Bottom of the lowest band, from local energies, in a square lattice with plane group p4

A particle in the infinite continuum has H = −∇² + V, where

V = C₁ − 2 C₂ − 0.8 C₃
C₁ = cos x + cos y
C₂ = cos x cos y
C₃ = cos(2x − y) + cos(x + 2y)

Lengths are in units of a/2π and energies of (2πħ/a)²/2m, for a square of side a. Reciprocal vectors G = (h, j) have integer entries, and |G|² = h² + j². Bound the least energy E₀, which is measured from V's mean.

Bounds are rounded outwards (lower ones down, upper ones up). Percentages come from the printed numbers.

Term by term V ≥ −(1×2 + 2×1 + 0.8×2) = −5.6, and subdividing the cell proves V ≥ v = −2.67. To improve on E₀ ≥ −2.67, write H = (∇ + ∇S)†·(∇ + ∇S) + ε, with S real and periodic. Here ε = V + ∇²S − |∇S|² is the local energy of exp(−S). The first term is nonnegative and annihilates exp(−S), so min ε ≤ E₀ ≤ max ε (Barta).

Build S from C₁, C₂ and C₃. Each symmetrized wave C below has −∇²C = tC, so its coefficient in ∇Cᵢ·∇Cⱼ is that in CᵢCⱼ times (tᵢ + tⱼ − t)/2.

wave | t | size at most
C₁ | 1 | 2
C₂ | 2 | 1
C₃ | 5 | 2
C₄ = cos 2x + cos 2y | 4 | 2
C₅ = cos(2x + y) + cos(x − 2y) | 5 | 2
C₆ = cos 2x cos 2y | 8 | 1
C₇ = cos 3x + cos 3y | 9 | 2
C₈ = cos(3x + y) + cos(x − 3y) | 10 | 2
C₉ = cos(3x − y) + cos(x + 3y) | 10 | 2
C₁₀ = cos(3x − 2y) + cos(2x + 3y) | 13 | 2
C₁₁ = cos(4x − 2y) + cos(2x + 4y) | 20 | 2

C₁² = 1 + 2 C₂ + (1/2) C₄, so |∇C₁|² = 1 − (1/2) C₄
C₁C₂ = (1/2) C₁ + (1/4) C₅ + (1/4) C₃, so ∇C₁·∇C₂ = (1/2) C₁ − (1/4) C₅ − (1/4) C₃
C₁C₃ = C₂ + (1/2) C₄ + C₆ + (1/2) C₉, so ∇C₁·∇C₃ = 2 C₂ + (1/2) C₄ − C₆ − C₉
C₂² = 1/4 + (1/4) C₄ + (1/4) C₆, so |∇C₂|² = 1/2 − (1/2) C₆
C₂C₃ = (1/4) C₁ + (1/4) C₅ + (1/4) C₇ + (1/4) C₁₀, so ∇C₂·∇C₃ = (3/4) C₁ + (1/4) C₅ − (1/4) C₇ − (3/4) C₁₀
C₃² = 1 + C₈ + (1/2) C₁₁, so |∇C₃|² = 5 − (5/2) C₁₁

For S = s₁C₁ + s₂C₂ + s₃C₃, ε has mean −s₁² − 0.5 s₂² − 5 s₃², and its terms include C₁ times 1 − s₁ − s₁s₂ − 1.5 s₂s₃, C₂ times −2 − 2 s₂ − 4 s₁s₃ and C₃ times −0.8 − 5 s₃ + 0.5 s₁s₂.

The coefficients 1, −1 and −0.16 would make ∇²S cancel V. Tuned for a term-by-term estimate, S = −0.84 C₂ − 0.16 C₃ gives
ε = −0.4808 + 0.7984 C₁ − 0.32 C₂ − 0.0672 C₅ + 0.3528 C₆ + 0.0672 C₇ + 0.2016 C₁₀ + 0.064 C₁₁.
The waves add up to at most 3.070 in size, so E₀ ≥ −3.56, which is no better than v.

Tuned for the true minimum, S = 0.53 C₁ − 0.39 C₂ − 0.11 C₃ gives
ε = −0.41745 + 0.61235 C₁ − 0.9868 C₂ − 0.35335 C₃ + 0.19875 C₄ − 0.1248 C₅ − 0.04055 C₆ + 0.02145 C₇ − 0.1166 C₉ + 0.06435 C₁₀ + 0.03025 C₁₁.
At (π, π), ε ≈ −1.66, and subdivision proves −1.67 ≤ ε ≤ 1.3 everywhere.

Since min ε is concave in S, it can be maximized numerically, and then proved by subdivision. The listed waves join S in order of their terms' sizes in the last ε above. The shortfall is measured from the upper end of −1.43846 ≤ E₀ ≤ −1.43845, which Ritz's method and a Schur complement give in 448 fully symmetric functions (the ground state is positive, so it has that symmetry).

waves in S | rounded coefficients of C₁, C₂, C₃ | E₀ ≥ | relative shortfall | time
C₁, C₂ and C₃ | 0.53, −0.38, −0.11 | −1.652 | 15% | 36 ms
+ C₄, C₅ | 0.70, −0.35, −0.097 | −1.554 | 8.0% | 66 ms
+ C₉, C₁₀, C₁₁ | 0.82, −0.39, −0.13 | −1.497 | 4.1% | 87 ms
+ C₆, C₇, C₈ | 0.82, −0.44, −0.13 | −1.479 | 2.8% | 0.1 s
+ 11 more from the previous row's ε | 0.98, −0.40, −0.15 | −1.450 | 0.80% | 0.5 s
+ 22 more from the previous row's ε | 1.0, −0.41, −0.16 | −1.4404 | 0.14% | 3.1 s

Add one wave to C₁, C₂ and C₃ and optimize again, for six of the eight others. C₄ with a rounded coefficient of 0.028 gives E₀ ≥ −1.564 (removing 41% of the shortfall), C₅ with −0.019 gives −1.584 (32%), C₇ with −0.0057 gives −1.600 (24%), C₁₀ with 0.0045 gives −1.604 (22%) and C₁₁ with −0.0016 gives −1.620 (15%). C₉ removes little or nothing.

Second-order perturbation theory gives −1²×1/1 − 2²×(1/4)/2 − 0.8²×1/5 ≈ −1.628, which is provably too low, by about 13% of |E₀|.